Slicing a valley into transverse oscillators

(a) A particle in two dimensions has H = −∇² + V with V = (x⁴ + 1/2)²y² (ħ²/2m = 1). E₀ is its lowest energy. Bound E₀ from below by solving for y at fixed x, and from above by a trial state.
(b) As in (a), with V = (3x⁴ + 1/2)²y².

Bounds are rounded outwards (lower ones down, upper ones up). Gaps and percentages come from the rounded numbers as printed.

(a) At fixed x the y oscillator has energy at least x⁴ + 1/2. So E₀ is at least the lowest level of a particle on the line, for which now V = x⁴ + 1/2. That confines, though the valley's floor is flat. Its ground state is even, so work on x > 0. For real W(x), integrating ‖ψ′ + Wψ‖² by parts gives H = A†A + U, with A = d/dx + W and U = V + W′ − W² (W(0) = 0 leaves no boundary term). As A†A ≥ 0, E₀ ≥ inf U, and a number lies under U if the difference can be written with no negative term.

With W = ax, U = x⁴ − a²x² + a + 1/2, and inf U is largest near a = 1.00. For W = x,
  W′ = 1 and W² = x²
  U = x⁴ − x² + 3/2
  U − 5/4 = x⁴ − x² + 1/4 = (x² − 1/2)² ≥ 0
so E₀ ≥ 5/4 = 1.25.

With W = bx² + ax, U = (1 − b²)x⁴ − 2abx³ − a²x² + 2bx + a + 1/2, and inf U is largest near a = 0.945 and b = 0.353. For W = 5x²/12 + 11x/12,
  W′ = 5x/6 + 11/12 and W² = 25x⁴/144 + 55x³/72 + 121x²/144
  U = 119x⁴/144 − 55x³/72 − 121x²/144 + 5x/6 + 17/12
  U − 17/12 = 119x⁴/144 − 55x³/72 − 121x²/144 + 5x/6 = x(x − 1)²(119x/144 + 5/6) + x³/18 ≥ 0
so E₀ ≥ 17/12 > 1.41.

Upper bound, in the plane. Under ψ², let x and y be independent Gaussians with variances α and β, and means 0. The Gaussian has ⟨H⟩ = 1/(4α) + 1/(4β) + β(105α⁴ + 3α² + 1/4), and α = 1/4 and β = 1/2 give E₀ ≤ 1 + 1/2 + 217/512 = 985/512 < 1.93.

So 1.41 ≤ E₀ ≤ 1.93, a gap of 31% of the zero-point energy. Numerically (uncertified) E₀ ≈ 1.676. On the same scale the lower bounds 1.25 and 1.41 miss it by 25% and 16%, and the upper by 15%. The problem on the line has its level near 1.560, so slicing causes 44% of the best lower bound's miss.

(b) At fixed x the y oscillator has energy at least 3x⁴ + 1/2. So E₀ is at least the lowest level of a particle on the line, for which now V = 3x⁴ + 1/2. That confines, though the valley's floor is flat.

With W = ax, U = 3x⁴ − a²x² + a + 1/2, and inf U is largest near a = 1.44. For W = 3x/2,
  W′ = 3/2 and W² = 9x²/4
  U = 3x⁴ − 9x²/4 + 2
  U − 101/64 = 3x⁴ − 9x²/4 + 27/64 = 3(x² − 3/8)² ≥ 0
so E₀ ≥ 101/64 > 1.57.

With W = bx² + ax, U = (3 − b²)x⁴ − 2abx³ − a²x² + 2bx + a + 1/2, and inf U is largest near a = 1.36 and b = 0.612. For W = 2x²/3 + 4x/3,
  W′ = 4x/3 + 4/3 and W² = 4x⁴/9 + 16x³/9 + 16x²/9
  U = 23x⁴/9 − 16x³/9 − 16x²/9 + 4x/3 + 11/6
  U − 11/6 = 23x⁴/9 − 16x³/9 − 16x²/9 + 4x/3 = x(x − 2/3)²(23x/9 + 83/189) + (25/21)x(x − 44/45)² ≥ 0
so E₀ ≥ 11/6 > 1.83.

Upper bound, in the plane. The Gaussian has ⟨H⟩ = 1/(4α) + 1/(4β) + β(945α⁴ + 9α² + 1/4), and α = 1/6 and β = 1/3 give E₀ ≤ 3/2 + 3/4 + 59/144 = 383/144 < 2.66.

So 1.83 ≤ E₀ ≤ 2.66, a gap of 37% of the zero-point energy. Numerically (uncertified) E₀ ≈ 2.233. On the same scale the lower bounds 1.57 and 1.83 miss it by 30% and 18%, and the upper by 19%. The problem on the line has its level near 2.029, so slicing causes 51% of the best lower bound's miss.